Delsarte–Yudin bounds for 17 particles on the sphere S² with the soft-core repulsion 1/(1 + r³)

N = 17 classical particles lie on the unit sphere in ℝ³, and r is the chord between two. The energy E sums 1/(1 + r³) over all 136 pairs, and E₀ is its minimum. Particles may coincide.

Bounds, including those on the energy's second difference in N, are rounded outwards (lower ones down, upper ones up). Gaps and the slack on the trial come from the printed bounds, and shares of the slack are rounded so that they add up.

Write 1/(1 + r³) as f(t), with t = x·y = 1 − r²/2. The zonal polynomials of S² are P₁ = t, P₂ = (3t² − 1)/2, P₃ = (5t³ − 3t)/2, P₄ = (35t⁴ − 30t² + 3)/8, P₅ = (63t⁵ − 70t³ + 15t)/8, … By the addition theorem, each structure factor S_k = 1 + (2/17) Σ_pairs P_k(t) is a sum of squares. For h = Σ c_k P_k,
E = 144.5 c₀ − 8.5 h(1) + Σ_pairs (f − h) + 8.5 Σ_(k≥1) c_k S_k,
so E₀ ≥ 144.5 c₀ − 8.5 h(1) if h ≤ f and c₁, c₂, … ≥ 0. Numerically f = 0.362 + 0.403 P₁ + 0.210 P₂ + 0.0677 P₃ + 0.00351 P₄ − 0.0142 P₅ − 0.0135 P₆ − 0.00870 P₇ + … The negative P₅ term rules out h = f.

Linear programs find h, and interval arithmetic proves h ≤ f. The dual optimum (uncertified) gives a particle w partners at each contact point t, and its first negative S_k shows the least degree worth trying next.
degree | t (w) with w ≥ 0.01 | f(t) | lower bound | next S_k ≤ −0.002 (k ≤ 30) | seconds
1 | −0.063 (16) | 0.244 | 33.18 | S₂ = −6.9 | 0.03
2 | −1 (3.9), 0.244 (12.1) | 0.111, 0.35 | 39.58 | S₃ = −6.9 | 0.03
3 | −0.648 (7.1), 0.373 (8.4), 1 (0.51) | 0.143, 0.416, 1 | 42.542 | S₄ = −2.1 | 0.04
4 | −0.69 (6.4), 0.29 (8.7), 1 (0.89) | 0.139, 0.371, 1 | 42.599 | S₇ = −1.3 | 0.04
7 | −0.724 (5.3), −0.376 (1.7), 0.318 (8.2), 1 (0.83) | 0.135, 0.18, 0.386, 1 | 42.632 | S₁₂ = −0.38 | 0.05
12 | −0.731 (5), −0.412 (1.9), 0.318 (8.2), 1 (0.83) | 0.134, 0.174, 0.386, 1 | 42.632 | S₁₇ = −0.58 | 0.06
17 | −0.738 (4.6), −0.584 (0.89), −0.375 (1.5), 0.319 (8.2), 1 (0.83) | 0.134, 0.151, 0.18, 0.386, 1 | 42.633 | – | 0.07

The best of 300 descents puts the particles on 9 sites, to within r = 0.02: 8 sites holding 2 and 1 site holding 1. Pairs of sites lie at t = −0.778 (×8), −0.593 (×4), −0.581 (×2), −0.296 (×2), 0.210 (×4), 0.235 (×8), 0.352 (×4), 0.458 (×4). Its S_k start 0.00041, 0.0041, 0.0080, 1.0, 6.0, 1.7, 0.35. Its verified energy gives 42.633 ≤ E₀ ≤ 42.737. Random positions average 49.218, so the correlation energy (the amount that the upper bound saves) is 6.481. Relative to the correlation energy, the gap is 147% at degree 1, 49% at 2, 3.0% at 3, 2.1% at 4, 1.6% at 7, 1.6% at 12 and 1.6% at 17.

A short certificate is exactly
h = 0.35379 + 0.3865 P₁ + 0.191 P₂ + 0.0608 P₃ + 0.0046 P₄ + 0.0033 P₇,
with h ≤ f proved on 24 subintervals. It has h(1) = 0.99999 against f(1) = 1, so E₀ ≥ 42.622. Its slack on the trial is 0.115. From unrounded values, the S_k supply 54.4% of that, including S₂ (5.8%), S₃ (3.7%), S₄ (35.0%) and S₇ (8.7%). The table shares out the rest, assigning the trial's pairs to the nearest local minimum of f − h.
t | P₁, P₂, P₃, P₄, P₇ | f | h | pairs | share of slack
−0.723 | −0.723, 0.284, 0.14, −0.39, −0.071 | 0.13519 | 0.13508 | 48 | 10.1%
−0.37 | −0.37, −0.295, 0.428, −0.056, 0.087 | 0.18065 | 0.18058 | 8 | 1.0%
0.318 | 0.318, −0.348, −0.397, 0.041, −0.195 | 0.38565 | 0.38560 | 72 | 34.4%
1 | 1, 1, 1, 1, 1 | 1.00000 | 0.99999 | 8 | 0.1%

The same h gives E₀ ≥ 0.176895N² − 0.499995N for every N.
N | lower | trial's sites × occupancy | upper
15 | 32.301 | 6×2 + 3×1 | 32.478
16 | 37.285 | 7×2 + 2×1 | 37.434
17 | 42.622 | 8×2 + 1×1 | 42.737
18 | 48.314 | 9×2 | 48.425
19 | 54.359 | 9×2 + 1×1 | 54.500
With the best bounds for 17, this puts E₀(18) − 2E₀(17) + E₀(16) between 0.12 and 0.60.

Must particles come close? If all pairs have r ≥ r₀, h ≤ f is only needed there, and degree 30 gives E ≥ 42.646 for r₀ = 0.05, E ≥ 42.680 for r₀ = 0.1 and E ≥ 42.799 for r₀ = 0.2. The last exceeds the upper bound, so every ground state has a pair with r < 0.2.